Rydberg blockade on an 18-site patch of the kagome lattice, at detuning Δ = 2

18 atoms sit on a triangular grid of spacing 1 (dots are empty):
   1   .   2   .   3
 4   5   6   7   8   9
   .  10   .  11   .
12  13  14  15  16  17
   .   .  18   .   .
A radius of 2.3 blockades 73 pairs. No such pair may be doubly excited. In units of half the Rabi frequency, H = −Σ σˣᵢ − Δk on the allowed configurations, where k counts excited atoms and Δ = 2. Bound the lowest energy E₀.

Bounds, including those on Hψ/ψ, ⟨k⟩ and the cliques' levels, are rounded outwards (lower ones down, upper ones up). Widths come from the printed bounds.

Keeping the blockade only inside the cliques {1,2,5,6,10}, {3,7,8,9}, {4,12,13}, {11,14,15,16,18}, {17} enlarges the space, which can only lower the energy. Each clique is then a superatom whose drive grows as √size, with lowest level −(2 + √(4 + 4×5))/2 > −3.45, −(2 + √(4 + 4×4))/2 > −3.237, −(2 + √(4 + 4×3))/2 = −3 and −(2 + √(4 + 4×1))/2 > −2.415, so E₀ ≥ −2×3.45 − 3.237 − 3 − 2.415 = −15.552.

Off-diagonal elements are ≤ 0, so E₀ ≥ min Hψ/ψ for any ψ > 0 (Barta). The N(k) configurations with k excitations leave at most F(k) atoms free to be excited. Take ψ = 0.87ᵏ. Then Hψ/ψ (last column) is lowest for an excited set that leaves the most free:
k | N | such a set | its free atoms | F | −k/0.87 − 2k − 0.87F ≥
0 | 1 | {} | {1…18} | 18 | −15.66
1 | 18 | {1} | {3,7,8,9,11…18} | 12 | −13.59
2 | 80 | {1,12} | {3,7,8,9,11,15,16,17,18} | 9 | −14.13
3 | 99 | {1,12,18} | {3,7,8,9,17} | 5 | −13.8
4 | 36 | {1,12,17,18} | {3,7} | 2 | −14.34
5 | 3 | {1,3,12,17,18} | {} | 0 | −15.75
So this ψ gives E₀ ≥ −15.75. From above, ψ = 3.1ᵏ weights the rows by N×9.61ᵏ ≈ 1, 173, 7388, 87,863, 307,041, 245,888. The unrounded weights give ⟨k⟩ ≥ 4.220, so E₀ ≤ −(2 + 2/3.1)⟨k⟩ ≤ −11.16.

Now let ψ be any function of k. Barta gives E₀ ≥ −14.32 if every ratio r(k) = ψ(k+1)/ψ(k) has F(k)r(k) ≤ 14.32 − 2k − k/r(k−1). Rounding each down:
  r(0) = 14.32/18 → 0.795
  r(1) = (14.32 − 2 − 1/0.795)/12 → 0.921
  r(2) = (14.32 − 4 − 2/0.921)/9 → 0.905
  r(3) = (14.32 − 6 − 3/0.905)/5 → 1.001
  r(4) = (14.32 − 8 − 4/1.001)/2 → 1.161
and finally 14.32 − 10 − 5/1.161 ≈ 0.013 ≥ 0. This is a tridiagonal eigenproblem with squared off-diagonals (k+1)F(k) = 18, 24, 27, 20, 10. Rayleigh's upper bound replaces F(k) by its mean (k+1)N(k+1)/N(k), giving 18, 2²×80/18 ≈ 17.8, 3²×99/80 ≈ 11.1, 4²×36/99 ≈ 5.82, 5²×3/36 ≈ 2.08.

Or each excited atom brings its own factor:
atoms | neighbours | factor | true occupation ≈
1, 3 | 1: {2,4,5,6,10} | 1.13 | 0.57
12, 17 | 12: {4,5,10,13,14} | 1.45 | 0.82
4, 9 | 4: {1,5,6,10,12,13} | 0.75 | 0.01
18 | 18: {10,11,13,14,15,16} | 1.48 | 0.83
2 | 2: {1,3,5,6,7,8,10,11} | 0.75 | 0.01
13, 16 | 13: {4,5,6,10,12,14,15,18} | 0.48 | 0.003
5, 8 | 5: {1,2,4,6,7,10,12,13,14} | 0.28 | 0.003
14, 15 | 14: {5,6,7,10,11,12,13,15,16,18} | 0.53 | 0.002
6, 7 | 6: {1,2,4,5,7,8,10,11,13,14,15} | 1.03 | 0.19
10, 11 | 10: {1,2,4,5,6,7,11…15,18} | 0.2 | 0.0002
Of the 237 configurations, none is worse than the first of these three:
  {1,11,13} excited, none free: −6 − 1/1.13 − 1/0.2 − 1/0.48 ≥ −13.969
  {1,3,13,16} excited, none free: −8 − 2/1.13 − 2/0.48 ≥ −13.937
  none excited, all free: −2×1.13 − 3×0.75 − 2×0.28 − 2×1.03 − 2×0.2 − 2×1.45 − 2×0.48 − 2×0.53 − 1.48 ≥ −13.930
So E₀ ≥ −13.969, against −15.75 with one factor.

Barta's and Rayleigh's bounds, each optimized separately, with parameters counted after symmetry and widths relative to the 2.6244 that driving provably gains below −10:
  ψ(k), from the two tridiagonal eigenvalues (5 parameters): [−14.3160, −11.3633], 113%
  a factor per excited atom (10 parameters): [−13.9129, −12.5971], 50%
  × a function of k (14 parameters): [−13.1023, −12.6017], 19%
  × a factor per free atom (24 parameters, 0.1 s): [−12.7221, −12.6229], 3.8%
  × pair factors at distance 2 in the blockade graph (54 parameters, 0.2 s): [−12.6378, −12.6243], 0.51%
  eigenvector (all 237 configurations): [−12.6245, −12.6244]

Elsewhere ψ(k) gives [−3.55, −3.24] at Δ = −4, [−8.48, −6.58] at Δ = 0 and [−100.50, −100.10] at Δ = 20. For large Δ the ends approach −5Δ − 10/Δ and −5Δ − 2.08/Δ.